H₅⁴⁺ as an irregular planar cluster, lowest π state: a lower bound from the local energy of a combination of Slater functions

An electron moves around these fixed nuclei, with positions (x, y, z) in bohr:
  1: charge 1 at (1.2, 3.8, 0)
  2: charge 1 at (0.3, −1.3, 0)
  3: charge 1 at (4.6, −1.9, 0)
  4: charge 1 at (−2.3, 1.6, 0)
  5: charge 1 at (−3.9, −2.2, 0)
E is the lowest level that is odd in z. In atomic units, without the constant repulsion between the nuclei, H = −∇²/2 + V, where V is the sum over the nuclei of −(charge)/(distance from the nucleus). The lowest such state is χ = z times a positive function, as it has no nodes beyond those that its symmetry forces. Since ∇²χ = 0, ∇²(χf) = χΔf, where Δf = ∇²f + 2∇χ·∇f/χ.
A variational calculation with many Gaussians gives E ≈ −0.9440 (computed). The task is to prove a lower bound without a basis set.

Terms that are alike share a coefficient, and are written as sums:
  Σ is over all the nuclei
  Σ_K is over the pair (2, 4), 3.9 apart
  Σ_N is over the pair (2, 5), 4.3 apart
  Σ_O is over the pair (2, 3), 4.3 apart
  Σ_P is over the pair (1, 2), 5.2 apart
Inside a sum, a is the electron's distance from the first nucleus and b from the second. So |∇a| = 1 and Δa = 4/a, and c = ∇a·∇b is the cosine of the angle between the directions to the two nuclei. Also r² = x² + y² + z².

For a positive function P, which may have cusps but no kink across a surface, the local energy of φ = χP is
  W = Hφ/φ = V − ΔP/(2P).
For any state ψ of this symmetry, integration by parts gives ⟨ψ|H − W|ψ⟩ = ∫|∇ψ − ψ∇φ/φ|²/2 ≥ 0, so E ≥ inf W (Barta's inequality). If P is a linear combination of fixed functions, W ≥ a given bound is one linear constraint on the coefficients for each point, so the best bound comes from linear programs, and needs no integrals. Only a few constraints are active. Adding a multiple of f to P changes W at the rate ((V − W)f − Δf/2)/P. The sum of these rates, weighted by the active constraints' Lagrange multipliers, is the rate at which the best bound starts to change, so it gives the coefficient's sign. The exception is an f that outgrows P far away, as a negative coefficient would then make P negative. Limits are for ε → 0⁺. Where W diverges, the constraint is that its leading coefficient is not negative, and the rates are those of that coefficient. The rates use the printed coefficients. Multipliers and optimized values are only computed. The multipliers add up to 1, apart from those where W diverges, and negligible ones are left out. “Proved” means that P > 0 and W ≥ the bound were verified for all configurations by interval arithmetic on boxes, with 1/r as a coordinate far away, and with each pole bounded through its coefficient. Proved bounds are rounded down, and the gaps and their percentages come from the bounds and E as printed.

Far away, W tends to −k²/2 if P falls off as exp(−kr), so the bound can only approach E if k ≤ √(−2E) ≈ 1.37. Start with equal orbitals on all the nuclei, P = Σ(exp(−1.2a)). At a nucleus, W has a pole with coefficient 2.4/P minus the charge. For one nucleus of each kind:
  nucleus 1: P ≈ 1.009, coefficient 1.379
  nucleus 2: P ≈ 1.023, coefficient 1.346
  nucleus 3: P ≈ 1.006, coefficient 1.386
  nucleus 4: P ≈ 1.024, coefficient 1.344
  nucleus 5: P ≈ 1.013, coefficient 1.369
No pole is negative, and E ≥ −1.34 is proved, which leaves a gap of 0.40 to the computed E. W is lowest at (0.3, 1.2, 0), 2.5 from nucleus 2, which is constraint (1).

Each new term comes from a scan of simple ones, with exponents and constants sized from the variational calculation. Every candidate in turn is added, with all the coefficients roughly optimized, and is set aside if that fails or makes them very large. One of the rest is picked by how close its bound comes to the computed E, with a penalty for a long formula. The other candidates shown are sampled afterwards, favouring those that gain, but leaving out any that beat it or nearly tie. Pairs of the candidates shown are tried too, though some may be skipped. A pair is kept only if it looks clearly better than those tried that include the term picked and have no tiny coefficient. These tries are reported only when they are adopted.

Round 1. About 200 candidates are tried for a term βf, including these:
  f = Σ_K((a + b) exp(−0.6a − 0.6b)), Δf = Σ_K((4/a − 2.4(a + b)/a + 4/b − 2.4(a + b)/b − 2.4(1 + c) + 0.72(1 + c)(a + b)) exp(−0.6a − 0.6b)). It outgrows P far away, so β ≥ 0.
  f = Σ_K(exp(−1.2a)/(3 + b)), Δf = Σ_K((−4.8/(a(3 + b)) + 1.44/(3 + b) − 4/(b(3 + b)²) + 2.4c/(3 + b)² + 2/(3 + b)³) exp(−1.2a)).
  f = exp(−1.2√(10 + r²)), Δf = (1.44r²/(10 + r²) + 1.2r²/((10 + r²)√(10 + r²)) − 6/√(10 + r²)) exp(−1.2√(10 + r²)).
  f = Σ_P((b − a) exp(−1.2b)), Δf = Σ_P((−4/a + 4/b − 7.2 + 4.8a/b − 1.44a + 1.44b + 2.4c) exp(−1.2b)).
With all the coefficients optimized again:
  f | rate at (1) | best β | bound
  Σ_K((a + b) exp(−0.6a − 0.6b)) | 0.60 | 2.3 | −1.16
  Σ_K(exp(−1.2a)/(3 + b)) | 0.013 | 12 | −1.30
  exp(−1.2√(10 + r²)) | 0.074 | 22 | −1.22
  Σ_P((b − a) exp(−1.2b)) | 0.85 | 0.098 | −1.30
Keep Σ_K((a + b) exp(−0.6a − 0.6b)), so that P = Σ(exp(−1.2a)) + β Σ_K((a + b) exp(−0.6a − 0.6b)).
With β = 2, E ≥ −1.17 is proved, which leaves a gap of 0.23.
At the optimum, the active constraint is:
  (1) (2.9, 0, 0), 2.5 from nucleus 3: multiplier 1

Round 2. About 200 candidates are tried for a term γf, including these:
  f = Σ_N(b exp(−1.2a)), Δf = Σ_N((4/b − 4.8b/a + 1.44b − 2.4c) exp(−1.2a)).
  f = Σ_O((a − b)² exp(−0.6a − 0.6b)), Δf = Σ_O((8(a − b)/a − 2.4(a − b)²/a − 8(a − b)/b − 2.4(a − b)²/b + 4(1 − c) + 0.72(1 + c)(a − b)²) exp(−0.6a − 0.6b)).
  f = z² exp(−1.2√(10 + r²))/(10 + r²), Δf = (6/(10 + r²) − 10.8z²/((10 + r²)√(10 + r²)) − 18z²/(10 + r²)² + 1.44r²z²/(10 + r²)² + 6r²z²/((10 + r²)²√(10 + r²)) + 8r²z²/(10 + r²)³) exp(−1.2√(10 + r²)).
  f = z² exp(−1.2√(20 + r²))/(20 + r²), Δf = (6/(20 + r²) − 10.8z²/((20 + r²)√(20 + r²)) − 18z²/(20 + r²)² + 1.44r²z²/(20 + r²)² + 6r²z²/((20 + r²)²√(20 + r²)) + 8r²z²/(20 + r²)³) exp(−1.2√(20 + r²)).
With all the coefficients optimized again:
  f | rate at (1) | best γ | bound
  Σ_N(b exp(−1.2a)) | 0.11 | 0.11 | −1.156
  Σ_O((a − b)² exp(−0.6a − 0.6b)) | −0.46 | −0.47 | −1.135
  z² exp(−1.2√(10 + r²))/(10 + r²) | −0.0048 | −15 | −1.105
  z² exp(−1.2√(20 + r²))/(20 + r²) | −0.00089 | −56 | −1.113
Keep z² exp(−1.2√(10 + r²))/(10 + r²), so that P = Σ(exp(−1.2a)) + β Σ_K((a + b) exp(−0.6a − 0.6b)) + γz² exp(−1.2√(10 + r²))/(10 + r²).
With γ = −20 and β = 2.3, E ≥ −1.108 is proved, which leaves a gap of 0.16.
At the optimum, the active constraints are:
  (1) (−2.7, −1, 0), 1.7 from nucleus 5: multiplier 0.82
  (2) (1.7, 0.4, 2.9), 3.6 from nucleus 2: multiplier 0.18

Round 3. So far k = 1.2. Try other values in P = Σ(exp(−ka)) + β Σ_K((a + b) exp(−0.5ka − 0.5kb)) + γz² exp(−k√(10 + r²))/(10 + r²), optimizing the coefficients for each:
  k = 0.98: −1.124
  k = 1: −1.122
  k = 1.1: −1.111
  k = 1.2: −1.105
  k = 1.3: −1.141
So k stays at 1.2.

So far, P = Σ(exp(−1.2a)) + 2.3 Σ_K((a + b) exp(−0.6a − 0.6b)) − 20z² exp(−1.2√(10 + r²))/(10 + r²)
gives E ≥ −1.108. The gap is 17% of the binding energy, −E.

The search went further. Those steps are left out, as each gained little or was not proved, but they did lead to a better bound. The best one proved is E ≥ −1.092, which leaves a gap of 0.15, and comes from
  P = Σ(exp(−1.2a)) + 1.3 Σ_K((a + b) exp(−0.6a − 0.6b)) − 10z² exp(−1.2√(10 + r²))/(10 + r²) − 0.47 Σ_O((a − b)² exp(−0.6a − 0.6b)).